The best shape of cluster for the mass-imbalanced Hubbard model on the star lattice at n = 1

Spin-½ electrons move on an infinite two-dimensional lattice with sites A, B, C, D, E and F in each cell. Each cell's bonds, with the far end's cell offset in brackets, are of two types:
  α (in triangles): A–B, A–C, B–C, D–E, D–F, E–F
  β (between triangles): A–D, E–B(1,0), F–C(0,1)
Each site has three bonds.

  H = Σ_bonds [−t↑ T↑_ij − t↓ T↓_ij] + Σ_sites U d_i,

with T↑_ij = c†_i↑ c_j↑ + h.c., T↓_ij = c†_i↓ c_j↓ + h.c., n_i = n_i↑ + n_i↓ and d_i = n_i↑ n_i↓. Here t↑ = 1, t↓ = 0.4 and U = 4. There is n = 1 electron per site, with any magnetization, and e is the ground-state energy per site.

Which of these clusters of five sites gives the highest lower bound on e? Sites are named by position, so B10 is site B of cell (1,0).
  (a) A00 B00 D00 F00 C01
  (b) A00 B00 C00 D00 E00
  (c) A00 D00 E00 F00 C01

Bounds are rounded outwards (lower ones down, upper ones up). Gaps come from the printed numbers.

Averaging a ground state over the lattice's symmetries keeps its energy and gives equivalent terms equal means. All sites are equivalent. So if a cluster operator h has the same total coefficient, for each type of term, as one cell of H − μ Σ n_i, then 6e − 6μ = ⟨h⟩, which is at least the lowest level λ of h over all sectors of particle number and Sᶻ. Each bound has its own best μ, and a cluster's means refer to a mixture of the lowest states of h with the right density. A cell has six α bonds and three β bonds, so with the sites numbered as listed, equal weights are:
cluster | bonds | shape | weight of a bond (α, β) | of a site
(a) | α 12 34, β 13 45 | path | 3, 3/2 | 6/5
(b) | α 12 13 23 45, β 14 | triangle, two dangling sites | 3/2, 3 | 6/5
(c) | α 23 24 34, β 12 45 | triangle, two dangling sites | 2, 3/2 | 6/5

Upper bounds come from trial states. Uncorrelated sites, filled at random so as to minimize just the on-site terms, have energy 0. A Hartree–Fock state (local spins up to 0.43, a net spin of 0.04 per site, densities that differ by up to 0.16 on equivalent sites) gives e ≤ −0.3173. Separate strips holding 17/18 of the bonds, in matrix-product states of bond dimension 120, give e ≤ −0.3603. A gap is the distance from a lower bound to −0.3603, relative to the energy 0.3603 gained over the uncorrelated sites.

Each bound is at its best μ. N lists the particle numbers in one optimal mixture, with uncertified probabilities.
cluster | equal weights | optimized weights | gap | N | seconds
(a) | −0.8875 | −0.7901 | 119% | 4 (0.094), 5 (0.812), 6 (0.094) | 0.4
(b) | −0.6588 | −0.5018 | 39% | 4 (0.053), 5 (0.894), 6 (0.053) | 0.6
(c) | −0.5577 | −0.4836 | 34% | 5 | 0.3

Cluster (c) is best either way. Here a cluster with more bonds always gives the better optimized bound. Reweighting helps (b) most, by 0.1570.

The weights of (a), at μ = 2, round to
  h = −0.38 T↓_12 − 2.02 T↓_34 − 0.7 T↓_13 − 0.5 T↓_45 − 1.06 T↑_12 − 4.94 T↑_34 − 1.74 T↑_13 − 1.26 T↑_45 + 3.63 d_1 + 0.58 d_2 + 10.31 d_3 + 9.5 d_4 − 0.02 d_5 − 1.81 n_1 − 0.29 n_2 − 5.16 n_3 − 4.75 n_4 + 0.01 n_5.
With 0, 1, 2, … electrons the lowest levels are about 0.00, −10.17, −14.04, −16.27, −16.740, −16.741, −16.740, −16.26, −14.03, −10.16, 0.00. The proved minimum gives e ≥ [−16.7407 + 2 × 6]/6 ≥ −0.7902. A separate certificate, not shown, has less rounded coefficients, and its own minimum over all particle numbers gives −0.7901.

The weights of (b), at μ = 2.06, round to
  h = −1.67(T↓_12 + T↓_13)/2 − 0.5 T↓_23 − 0.23 T↓_45 − 1.2 T↓_14 − 5.37(T↑_12 + T↑_13)/2 − 0.41 T↑_23 − 0.22 T↑_45 − 3 T↑_14 + 17 d_1 + 3.42(d_2 + d_3)/2 + 3.62 d_4 − 0.04 d_5 − 8.65 n_1 − 2.09(n_2 + n_3)/2 − 1.62 n_4.
The levels are about 0.00, −11.10, −13.68, −14.98, −15.376, −15.370, −15.368, −14.94, −13.89, −11.47, −0.72. The proved minimum gives e ≥ [−15.3761 + 2.06 × 6]/6 ≥ −0.5027. A separate certificate with less rounded coefficients gives −0.5018.

For (c), at μ = 2.11, h is the sum over rows of the coefficient times the average of the operators.
operators | equal share | mean at equal shares (uncertified) | optimized coefficient, rounded
T↑_ij on α bonds, total −6:
  T↑_23, T↑_34 | 2/3 | 0.53 | −3.09
  T↑_24 | 1/3 | 0.33 | −2.91
T↓_ij on α bonds, total −2.4:
  T↓_23, T↓_34 | 2/3 | 0.50 | −1.48
  T↓_24 | 1/3 | −0.03 | −0.92
d_i, total 24:
  d_1, d_5 | 2/5 | 0.05 | 2.07
  d_2, d_4 | 2/5 | 0.15 | 20.43
  d_3 | 1/5 | 0.07 | 1.5
n_i, total −12.66:
  n_1, n_5 | 2/5 | 1.00 | −0.98
  n_2, n_4 | 2/5 | 1.06 | −10.57
  n_3 | 1/5 | 0.88 | −1.11
The terms that leave no choice add −3(T↑_12 + T↑_45)/2 − 1.2(T↓_12 + T↓_45)/2.
The levels are about 0.00, −9.06, −13.26, −14.49, −15.13, −15.561, −15.41, −14.63, −13.45, −9.46, −1.32. The proved minimum gives e ≥ [−15.5614 + 2.11 × 6]/6 ≥ −0.4836. Equal weights let ⟨T↓_23⟩ exceed ⟨T↓_24⟩ by 0.53, and the optimum brings both to about 0.27.

The gap 0.1233 of (c) splits among the terms of H by the difference of their uncertified means:
term | coefficient per site | mean in the bound | in the best trial state | part of the gap
T↑_ij on α bonds | −1 | 0.3948 | 0.2989 | 0.096
T↓_ij on α bonds | −0.4 | 0.2703 | 0.2282 | 0.017
T↑_ij on β bonds | −0.5 | 0.5164 | 0.3696 | 0.073
T↓_ij on β bonds | −0.2 | 0.6120 | 0.3761 | 0.047
d_i | 4 | 0.1000 | 0.0725 | −0.110

Two shapes can share H, each adding its own λ. Pairing (c) with (a) or (b) gains nothing at this precision.

Result: −0.4836 ≤ e ≤ −0.3603, a gap of 34%. The lower bound comes from cluster (c), as worked above. The best mean-field energy found, −0.3173, is too high by 0.0430 to 0.1663.

With U tripled, the optimized bounds become (a) −0.3369, (b) −0.1731 and (c) −0.1613, so the lead is unchanged.